A wire network of five cells at flux 3/10 per square

· 1 ·
2 3 3
4 5 ·

Equal digits mark the unit squares of one cell, and thin wires follow the cells' outlines. With f = 3/10 flux quanta per square, bound the lowest eigenvalue λ of (−i d/ds − a)², where a is the vector potential along a wire and junctions are Kirchhoff. In a superconductor, λ sets the Little–Parks shift of Tc.

Bounds are rounded outwards (lower ones down, upper ones up). Percentages come from the printed bounds.

From the picture's lower left corner, the junctions are at A(1, 2), B(2, 2), C(0, 1), D(1, 1), E(2, 1), F(1, 0). A ring of length P whose flux is δ from an integer costs at least (2πδ/P)². Share out each wire's kinetic energy among rings:

cells enclosed | wires | P | flux | level | share | share×level ≥
1 | AB AB′ | 4 | 3/10 | 9π²/400 | 1/2 | 0.111
3 | AB AD BE DE | 6 | 3/5 | 4π²/225 | 1/2 | 0.087
2, 4 | AC AD CF DF | 6 | 3/5 | 4π²/225 | 1/2 | 0.087
4, 5 | CD CF DE EF | 6 | 3/5 | 4π²/225 | 1/2 | 0.087
1, 2, 3, 5 | AB′ AC BE CD DF EF | 12 | 3/2 | π²/144 | 1/2 | 0.034

No wire's shares may exceed 1 in all, and each wire collects share×level from every ring through it. The phase θ is for later.

wire | cells beside it | ℓ | θ = 2πf∫x dy | share used | cost per probability
AB | 1, 3 | 1 | 0 | 1 | 0.111 + 0.087 = 0.198
AB′ | 1 | 3 | −3π/5 | 1 | 0.111 + 0.034 = 0.145
AC | 2 | 2 | 0 | 1 | 0.087 + 0.034 = 0.121
AD | 2, 3 | 1 | −3π/5 | 1 | 0.087 + 0.087 = 0.174
BE | 3 | 3 | −9π/5 | 1 | 0.087 + 0.034 = 0.121
CD | 2, 4 | 1 | 0 | 1 | 0.087 + 0.034 = 0.121
CF | 4 | 2 | 0 | 1 | 0.087 + 0.087 = 0.174
DE | 3, 5 | 1 | 0 | 1 | 0.087 + 0.087 = 0.174
DF | 4, 5 | 1 | −3π/5 | 1 | 0.087 + 0.034 = 0.121
EF | 5 | 2 | −6π/5 | 1 | 0.087 + 0.034 = 0.121

The cheapest wire bounds the whole, so λ ≥ 0.121, set by AC, BE, CD, DF and EF. From above, London's trial state has constant modulus. If its phase winds (0, 0, 1, 0, 0) times around the cells, its loop currents 2πj obey Kirchhoff's equations, with lengths as resistances and winding − flux as the source:

4j₁ − j₃ = −3/10
4j₂ − j₃ − j₄ = −3/10
−j₁ − j₂ + 6j₃ − j₅ = 1 − 3/5
−j₂ + 4j₄ − j₅ = −3/10
−j₃ − j₄ + 4j₅ = −3/10

Thus j ≈ (−0.06966, −0.10103, 0.02138, −0.12552, −0.10103), and Σj×(right side) ≈ 0.127724. Times 4π², over the total length 17, this gives λ ≤ 0.2967. The windings (0, 0, 1, 1, 0) give the next-lowest value, 0.3863.

Solving on each wire gives an exact count. The levels below k² number Σ⌊kℓ/π⌋ plus the negative pivots of the Hermitian matrix with diagonal Σ cot kℓ and off-diagonals −Σexp(iθ)/sin kℓ.

Here every kℓ is below π, so only the pivots count.

k | pivots, A to F | count
0.4857 | 4.59, 1.19, 2.69, 4.21, 0.540, 0.0047 | 0
0.4858 | 4.58, 1.19, 2.69, 4.21, 0.537, −0.0070 | 1

The count gives 0.235904 ≤ λ ≤ 0.236002. The rings reach 51% of that upper bound, and London's exceeds it by 26%.

The three methods at this and other fields:

flux f | rings' bound, best shares | λ | London's bound | windings
1/16 | 0.0176 | 0.0278 to 0.0279 | 0.0281 | (0, 0, 0, 0, 0)
1/8 | 0.0686 | 0.107 to 0.108 | 0.113 | (0, 0, 0, 0, 0)
3/16 | 0.0921 | 0.184 to 0.185 | 0.203 | (0, 0, 1, 0, 0)
1/4 | 0.123 | 0.211 to 0.212 | 0.233 | (0, 0, 1, 0, 0)
3/10 | 0.125 | 0.235904 to 0.236002 | 0.297 | (0, 0, 1, 0, 0)
3/8 | 0.0986 | 0.260 to 0.261 | 0.373 | (0, 0, 1, 1, 0)
1/2 | 0.154 | 0.311 to 0.312 | 0.481 | (0, 1, 1, 0, 1)